Building Bazley's bound for ¹A₁g, ³Eu and ¹Eu in two electrons on five charges 3/2 (centred square, R = 1.5 bohr)

Two electrons move in the continuum around fixed point charges: X(2), X(3), X(4) and X(5) go round a square, at a distance R from X(1) at its centre, where R = 1.5. In atomic units Ĥ = h₁ + h₂ + 1/r₁₂, with h = −∇²/2 − (3/2)/r_X(1) − (3/2)/r_X(2) − (3/2)/r_X(3) − (3/2)/r_X(4) − (3/2)/r_X(5). Energies omit the Coulomb energy among the centres, 4·(9/4)/1.5 + 4·(9/4)/2.121 + 2·(9/4)/3 ≈ 11.743. The point group is D4h, with X(1) at (0, 0, 0) and X(2) at (1.50, 0, 0) and the others placed by symmetry. In each of the sectors ¹A₁g (totally symmetric), ³Eu (transforming like x) and ¹Eu, the levels are E₀ ≤ E₁ ≤ …, with each multiplet counted once. Which configurations carry the lower bound on E₀?

Bounds are rounded outwards (lower ones down, upper ones up). Gaps and percentages come from the printed numbers.

The states of h below −1.37 are counted by the eigenvalues above 1 of its Birman–Schwinger kernel. Expanding that in 1425 Sturmians, with a bound on the rest, shows that eigenvalue number 27 is at most 0.976, so there are only 26: 5×a₁g + 4×eu + 2×b₁g + 3×a₂u + 2×b₂g + 2×eg + b₂u + b₁u. Gaussian orbitals |i⟩ approximate those, and eu + b₂g + a₁g + eg more, marked °, allow for correlation. Bounds on their residuals prove h ≥ Σ eᵢ|i⟩⟨i| − 1.37(1 − P), where P projects on all 32. These are the main ones used below, with their radius about the centre of charge, their mean inverse distance from each kind of centre (which shows where they sit) and their e:

orbital | √⟨r²⟩ | ⟨1/r_X(1)⟩ | ⟨1/r_X(2)⟩ | e
1a₁g | 1.03 | 1.55 | 0.70 | −5.142
1eu | 1.56 | 0.76 | 0.76 | −4.028
1b₁g | 1.75 | 0.64 | 0.82 | −3.466
2a₁g | 1.72 | 1.12 | 0.69 | −3.328
1a₂u | 1.6 | 0.78 | 0.54 | −3.115
1b₂g | 2.0 | 0.57 | 0.54 | −2.558
1eg | 2.2 | 0.54 | 0.48 | −2.319
3a₁g | 2.2 | 0.55 | 0.46 | −2.289
2eu | 2.6 | 0.58 | 0.48 | −2.103
5eu° | 2.3 | 0.75 | 0.68 | −1.202

Without repulsion a configuration has its bare energy, the sum of its e. A state with an electron outside P is only known to lie above −5.142 − 1.37 = −6.512, a ceiling on every bound from these orbitals. Bazley's projection restores part of the repulsion: by Cauchy–Schwarz, 1/r₁₂ is at least the operator that is (Q r₁₂ Q)⁻¹ on a set Q of configurations and 0 elsewhere, so that replacement lowers every level. A bound is set either by an eigenvalue of the matrix inside Q or by something left outside. Q starts from the lowest configuration. Each later step adds the lowest one outside if that holds the bound down, and otherwise the one that gains most at that step. The first few give a certificate: with their bare energies D on a diagonal and a rounded matrix M ≥ Q r₁₂ Q, completing squares in D + M⁻¹ − x leaves as many negative ones as there are eigenvalues below x. That is done with the exact M⁻¹ and shown rounded, without terms under 0.0005, and rounding M and x can leave it a little below the table's row for the same configurations. The conclusions use each table's last row, and not these short certificates.

¹A₁g has 6·7/2 (a₁g⊗a₁g) + 5·6/2 (eu⊗eu) + 2·3/2 (b₁g⊗b₁g) + 3·4/2 (a₂u⊗a₂u) + 3·4/2 (b₂g⊗b₂g) + 3·4/2 (eg⊗eg) + 1·2/2 (b₂u⊗b₂u) + 1·2/2 (b₁u⊗b₁u) = 59 configurations. From above, 128 correlated Gaussians give −9.3890, which leaves 0.8950 to recover from bare (1a₁g)².

added to Q | its bare energy | bound set by | E₀ ≥ | recovered
(1a₁g)² | −5.142 − 5.142 = −10.284 | Q's matrix | −9.531 | 84.1%
1a₁g 2a₁g | −5.142 − 3.328 = −8.470 | Q's matrix | −9.490 | 88.7%
(1eu)² | −4.028 − 4.028 = −8.056 | Q's matrix | −9.475 | 90.4%
1eu 2eu | −4.028 − 2.103 = −6.131 | Q's matrix | −9.469 | 91.1%
(2a₁g)² | −3.328 − 3.328 = −6.656 | Q's matrix | −9.464 | 91.6%
(1a₂u)² | −3.115 − 3.115 = −6.230 | Q's matrix | −9.460 | 92.1%
1eu 5eu° | −4.028 − 1.202 = −5.230 | Q's matrix | −9.457 | 92.4%
all 59 |  | Q's matrix | −9.434 | 95.0%

For the first three, with x = −9.477:

rows of M | rows of M⁻¹, to four decimals | diagonal of D + M⁻¹ − x
1.329  −0.433  0.324 | 0.8339  0.1797  −0.0940 | 0.0269
−0.433  1.758  −0.481 | 0.1797  0.6486  0.1299 | 1.6556
0.324  −0.481  1.954 | −0.0940  0.1299  0.5593 | 1.9803

The quadratic form is about 1.980(v₃ − 0.047v₁ + 0.066v₂)² + 1.647(v₂ + 0.113v₁)² + 0.0015v₁². Outside Q nothing is below 1a₁g 3a₁g at −7.431, so E₀ ≥ −9.477, against the table's −9.475.

³Eu has 6·5 (a₁g⊗eu) + 5·2 (eu⊗b₁g) + 5·3 (eu⊗b₂g) + 3·3 (a₂u⊗eg) + 3·1 (eg⊗b₂u) + 3·1 (eg⊗b₁u) = 70 configurations. From above, 128 correlated Gaussians give −8.6081, which leaves 0.5619 to recover from bare 1a₁g 1eu.

added to Q | its bare energy | bound set by | E₀ ≥ | recovered
1a₁g 1eu | −5.142 − 4.028 = −9.170 | Q's matrix | −8.662 | 90.4%
1eu 2a₁g | −4.028 − 3.328 = −7.356 | Q's matrix | −8.645 | 93.4%
1a₁g 2eu | −5.142 − 2.103 = −7.245 | Q's matrix | −8.639 | 94.5%
1eu 1b₁g | −4.028 − 3.466 = −7.494 | Q's matrix | −8.635 | 95.2%
2a₁g 2eu | −3.328 − 2.103 = −5.431 | Q's matrix | −8.633 | 95.6%
1eu 1b₂g | −4.028 − 2.558 = −6.586 | Q's matrix | −8.631 | 95.9%
1b₁g 2eu | −3.466 − 2.103 = −5.569 | Q's matrix | −8.630 | 96.1%
all 70 |  | Q's matrix | −8.622 | 97.5%

For the first three, with x = −8.64:

rows of M | rows of M⁻¹, to four decimals | diagonal of D + M⁻¹ − x
1.970  −0.455  −0.293 | 0.5389  0.0990  0.0568 | 0.0089
−0.455  2.402  0.131 | 0.0990  0.4357  −0.0110 | 1.7197
−0.293  0.131  2.553 | 0.0568  −0.0110  0.3988 | 1.7938

The quadratic form is about 1.794(v₃ + 0.032v₁ − 0.006v₂)² + 1.720(v₂ + 0.058v₁)² + 0.0014v₁². Outside Q nothing is below 1eu 1b₁g at −7.494, so E₀ ≥ −8.64, against the table's −8.639.

¹Eu has 6·5 (a₁g⊗eu) + 5·2 (eu⊗b₁g) + 5·3 (eu⊗b₂g) + 3·3 (a₂u⊗eg) + 3·1 (eg⊗b₂u) + 3·1 (eg⊗b₁u) = 70 configurations. From above, 128 correlated Gaussians give −8.3987, which leaves 0.7713 to recover from bare 1a₁g 1eu.

added to Q | its bare energy | bound set by | E₀ ≥ | recovered
1a₁g 1eu | −5.142 − 4.028 = −9.170 | Q's matrix | −8.508 | 85.8%
1a₁g 2eu | −5.142 − 2.103 = −7.245 | Q's matrix | −8.487 | 88.6%
1eu 1b₁g | −4.028 − 3.466 = −7.494 | Q's matrix | −8.470 | 90.8%
1a₁g 5eu° | −5.142 − 1.202 = −6.344 | Q's matrix | −8.464 | 91.5%
1eu 1b₂g | −4.028 − 2.558 = −6.586 | Q's matrix | −8.460 | 92.1%
1a₂u 1eg | −3.115 − 2.319 = −5.434 | Q's matrix | −8.457 | 92.4%
1eu 3a₁g | −4.028 − 2.289 = −6.317 | Q's matrix | −8.455 | 92.7%
all 70 |  | Q's matrix | −8.441 | 94.5%

For the first three, with x = −8.471:

rows of M | rows of M⁻¹, to four decimals | diagonal of D + M⁻¹ − x
1.511  −0.399  −0.330 | 0.7168  0.1063  0.1234 | 0.0178
−0.399  2.512  0.154 | 0.1063  0.4160  −0.0162 | 1.6420
−0.330  0.154  1.784 | 0.1234  −0.0162  0.5848 | 1.5618

The quadratic form is about 1.642(v₂ + 0.065v₁ − 0.010v₃)² + 1.562(v₃ + 0.080v₁)² + 0.0010v₁². Outside Q nothing is below 1eu 2a₁g at −7.356, so E₀ ≥ −8.471, against the table's −8.470.

Taking out of the full Q every configuration with an orbital of one symmetry lowers the bounds by:

orbitals | ¹A₁g | ³Eu | ¹Eu
a₁g | 0.850 (to bare (1a₁g)²) | 0.548 (to bare 1a₁g 1eu) | 0.729 (to bare 1a₁g 1eu)
eu | 0.032 | 0.548 (to bare 1a₁g 1eu) | 0.729 (to bare 1a₁g 1eu)
b₁g | 0.001 | 0.006 | 0.019
b₂g | 0.001 | 0.003 | 0.011
a₂u | 0.006 | 0.001 | 0.006
eg | 0.001 | 0.001 | 0.006
b₂u | under 0.001 | under 0.001 | under 0.001
b₁u | under 0.001 | under 0.001 | under 0.001

The full bounds took 30 s. In the vector that attains each (uncertified), the slack comes from the projected repulsion and from replacing h by e. Those two parts reach from the unrounded bound up to that vector's own true energy, and so need not add up to the gap to the Gaussians' upper bound. That gap is also given relative to the ionization energy (the ion's ground energy, from a separate trial function, less this level's upper bound: −5.141 + 9.389 = 4.248 for ¹A₁g, −5.141 + 8.608 = 3.467 for ³Eu, −5.141 + 8.398 = 3.257 for ¹Eu).

sector | leading weights | true − projected repulsion | ⟨h₁ + h₂⟩ − bare | gap
¹A₁g | (1a₁g)² 0.973, 1a₁g 2a₁g 0.018, (1eu)² 0.0057 | 0.8507 − 0.7956 = 0.0551 | 0.0019 | 0.0450 (1.1%)
³Eu | 1a₁g 1eu 0.992, 1eu 2a₁g 0.0041, 1a₁g 2eu 0.0013 | 0.5475 − 0.5345 = 0.0130 | 0.0020 | 0.0139 (0.40%)
¹Eu | 1a₁g 1eu 0.983, 1eu 1b₁g 0.0079, 1a₁g 2eu 0.0065 | 0.7504 − 0.6962 = 0.0542 | 0.0024 | 0.0423 (1.3%)